Weighted clusters for the spin-1/2 Heisenberg model on a bond-depleted face-centred cubic lattice, J = (1, 0.5, 0.5)

Spins 1/2 sit on an infinite face-centred cubic lattice with 1/3 of its bonds removed. Its 3D cell has four sites (A1 to A4), and A2(−1,1,0) is A2 shifted by (−1,1,0) cells. Each cell's 16 bonds form three symmetry classes:
class 1, J₁ = 1: A1–A2, A1–A2(−1,1,0), A1–A4, A1–A4(1,1,0), A2–A3(1,0,0), A2–A3(0,−1,0), A3–A4(1,0,−1), A3–A4(0,1,−1) (making separate nets)
class 2, J₂ = 0.5: A1–A2(0,1,0), A1–A4(0,1,0), A2–A3, A3–A4(0,0,−1) (making chains)
class 3, J₃ = 0.5: A1–A1(1,0,0), A2–A2(0,1,0), A3–A3(1,0,0), A4–A4(0,1,0) (making chains)
H = Σ J Sᵢ·Sⱼ counts each bond once, with ħ = 1. Bound the ground-state energy per site, e.

Bounds are rounded outwards (lower ones down, upper ones up). Unless stated otherwise, gaps and percentages come from the printed numbers.

Let c₁, c₂, c₃ be the means of ⟨S·S⟩ over each class. Then e = 2c₁ + 0.5 c₂ + 0.5 c₃. Adding angular momenta shows 4c₁ ≥ −3/2 on a four-arm star (A1, A2, A4, A2(−1,1,0), A4(1,1,0)) and c₁ + c₂ + c₃ ≥ −3/4 on a triangle (A1, A2, A2(0,1,0)). Multiplying by 0.375 and 0.5 and summing gives e ≥ −0.9375.

Any state bounds e from above. These repeat a unit along the given cell vectors, perhaps with commuting or disjoint gates on top, so that interval arithmetic can evaluate them on the infinite lattice.
optimized unit | repeated by | e ≤
four unentangled spins | (1,0,0) (0,1,0) (0,0,1) | −0.5 + 10⁻⁶
four spins with 16 commuting gates exp(−iθSᶻSᶻ), one a bond, in local axes | (1,0,0) (0,1,0) (0,0,1) | −0.6466
one 16-site cluster | (2,0,0) (1,−2,0) (0,0,1) | −0.5909
one 16-site cluster joined by four 4-site gates | (2,0,0) (1,−2,0) (0,0,1) | −0.6385

For Anderson's cluster bound, spread one cell's total couplings, 8 for c₁, 2 for c₂ and 2 for c₃, over the matching terms in a cluster, to make an operator W. Averaged over its symmetry copies, ⟨W⟩ = 4e in the ground state, so e ≥ λ/4 for its lowest eigenvalue λ. The weights can be tuned, and other terms added with weights that cancel over equivalent places, since neither changes that average. These are five of 46 clusters tried with tuned weights, each the best trade-off of bound and simplicity in its size range, except V, picked as a weaker contrast:
I, a triangle with two of its 16 neighbours: A1, A2, A2(0,1,0), A1(1,0,0), A3
II, a class-2 bond with six of its twelve neighbours: A1, A2(0,1,0), A2, A1(1,0,0), A3, A4(1,1,0), A4, A3(1,1,0)
III, A1 with its eight neighbours and two further sites: A1, A1(1,0,0), A1(−1,0,0), A2(−1,1,0), A4(1,1,0), A2(0,1,0), A4(0,1,0), A2, A4, A2(−1,0,0), A4(1,0,0)
IV, A1 with its eight neighbours and four further sites: A1, A1(1,0,0), A1(−1,0,0), A2(−1,1,0), A4(1,1,0), A2(0,1,0), A4(0,1,0), A2, A4, A2(−1,0,0), A4(1,0,0), A1(1,−1,0), A1(−1,−1,0)
V, a square with eight of its 18 neighbours and one further site: A1, A2, A1(0,−1,0), A4, A2(0,1,0), A4(0,1,0), A1(0,1,0), A1(1,−1,0), A1(−1,−1,0), A2(−1,0,0), A4(1,0,0), A1(1,0,0), A1(−1,0,0)

The table has certified lower bounds on e, with the number of free weights in brackets. The gap is from a row's best bound to the best trial state's energy, relative to that energy's magnitude, 0.6466.
cluster | sites | bonds by class | equal weights | tuned weights | added pair terms | added four-site terms | gap | seconds
I | 5 | 3+2+2 | −1.1810 | −1.0136 (4) | none free | none free | 57% | <0.1
II | 8 | 6+3+2 | −0.9108 | −0.8588 (3) | none free | none free | 33% | 0.1
III | 11 | 8+4+6 | −0.9230 | −0.7727 (6) | −0.7616 (13) | −0.7605 (34) | 18% | 1
IV | 13 | 10+6+6 | −0.9681 | −0.7720 (8) | −0.7586 (22) | not run | 17% | 5
V | 13 | 12+6+6 | −0.9411 | −0.9242 (9) | −0.8970 (23) | not run | 39% | 2
On IV, tuned weights close 61% of the gap from −0.9681 and added pair terms 4.2%. The 11 sites of III beat the 13 of V by 0.1365.

Number the sites of III from 1 to 11. Each row's terms share its weight evenly.
for | terms | equal weight | mean in a ground state of that W | tuned weight
c₁ | 1–4, 1–5 | 2 | −0.392 | 3.967
c₁ | 1–8, 1–9 | 2 | −0.330 | 3.977
c₁ | 2–6, 3–7 | 2 | −0.544 | 0.047
c₁ | 2–11, 3–10 | 2 | −0.435 | 0.009
c₂ | 1–6, 1–7 | 1 | 0.120 | 1.253
c₂ | 2–5, 3–4 | 1 | 0.091 | 0.747
c₃ | 1–2, 1–3 | 2/3 | −0.076 | 1.251
c₃ | 4–10, 5–11 | 2/3 | −0.308 | 0.002
c₃ | 6–8, 7–9 | 2/3 | −0.365 | 0.747
Equal weights let c₁ be −0.544 on 2–6 but −0.330 on the equivalent 1–8. Tuning gives these two terms the weights 0.024 and 2.0, and both means become −0.363 in a mixture of the tuned W's lowest states. For total Sᶻ = 1/2, 3/2, 5/2, 7/2, 9/2, W's lowest levels are −3.0905, −3.0905, −3.0905, −3.0868, −3.0828, and no other sector goes below the least of them. With these rounded weights, interval Cholesky factorization proves W ≥ −3.0906, so e ≥ −0.7727.

That optimum still tells apart operators that the lattice makes equivalent. Added terms equalize the sets (a), (b) and (c) in turn, each the best of up to four tried, using three of the seven further free weights.
set | added terms | mean just before its turn | weight
(a) | S·S on 4–7, 5–6 | 0.103 | 0.24
(a) | S·S on 8–11, 9–10 | −0.131 | −0.24
(b) | S·S on 6–7 | 0.154 | −0.74
(b) | S·S on 8–9 | 0.238 | 0.74
(c) | S·S on 4–6, 5–7 | 0.037 | 0.2
(c) | S·S on 8–10, 9–11 | −0.038 | −0.2
The nine earlier weights are now 3.91, 3.87, 0.14, 0.08, 1.33, 0.67, 1.24, 0.35, 0.41. With this rounding, W ≥ −3.0498, so e ≥ −0.7625, a gain of 0.0102. With unrounded weights, the three steps bring 72.4%, 9.4% and 18.2% of the gain. The table's −0.7616 comes from a separate certificate, with all 13 free weights tuned to seven decimals.

The best lower bound is the table's entry for IV with added pair terms, whose certificate isn't printed. So −0.7586 ≤ e ≤ −0.6466, which is 0.1466 to 0.2586 below the unentangled state's −0.5. Diagonalizing 20 sites with periods (2,−1,0) (1,2,0) (0,0,1) gives an uncertified −0.7013.
uncertified mean | optimum of cluster IV | best trial state | difference × coefficient in e
c₁ | −0.3698 | −0.3157 | 0.1082
c₂ | −0.0263 | −0.2252 | −0.0995
c₃ | −0.0118 | 0.1950 | 0.1034
The last column adds up to 0.1121, which differs from cluster IV's gap of 0.1120 owing to rounding.

Retuning cluster IV, without added terms, at other values of J₂ gives these bounds, beside its uncertified means:
J₂ | e ≥ | c₁ | c₂ | c₃
−0.1 | −0.8714 | −0.36 | 0.24 | −0.27
0.1 | −0.8229 | −0.36 | 0.24 | −0.26
0.3 | −0.7794 | −0.36 | 0.14 | −0.19
0.7 | −0.7955 | −0.35 | −0.18 | 0.08
0.9 | −0.8435 | −0.34 | −0.29 | 0.20
1.3 | −0.9791 | −0.31 | −0.37 | 0.24
Used as a trial state at another J₂, the original ground state has energy e + (c₂)(J₂ − 0.5), which can't be below that row's bound. Since e ≤ −0.6466, J₂ = 1.3 gives c₂ ≥ (−0.9791 + 0.6466)/0.8 ≥ −0.416.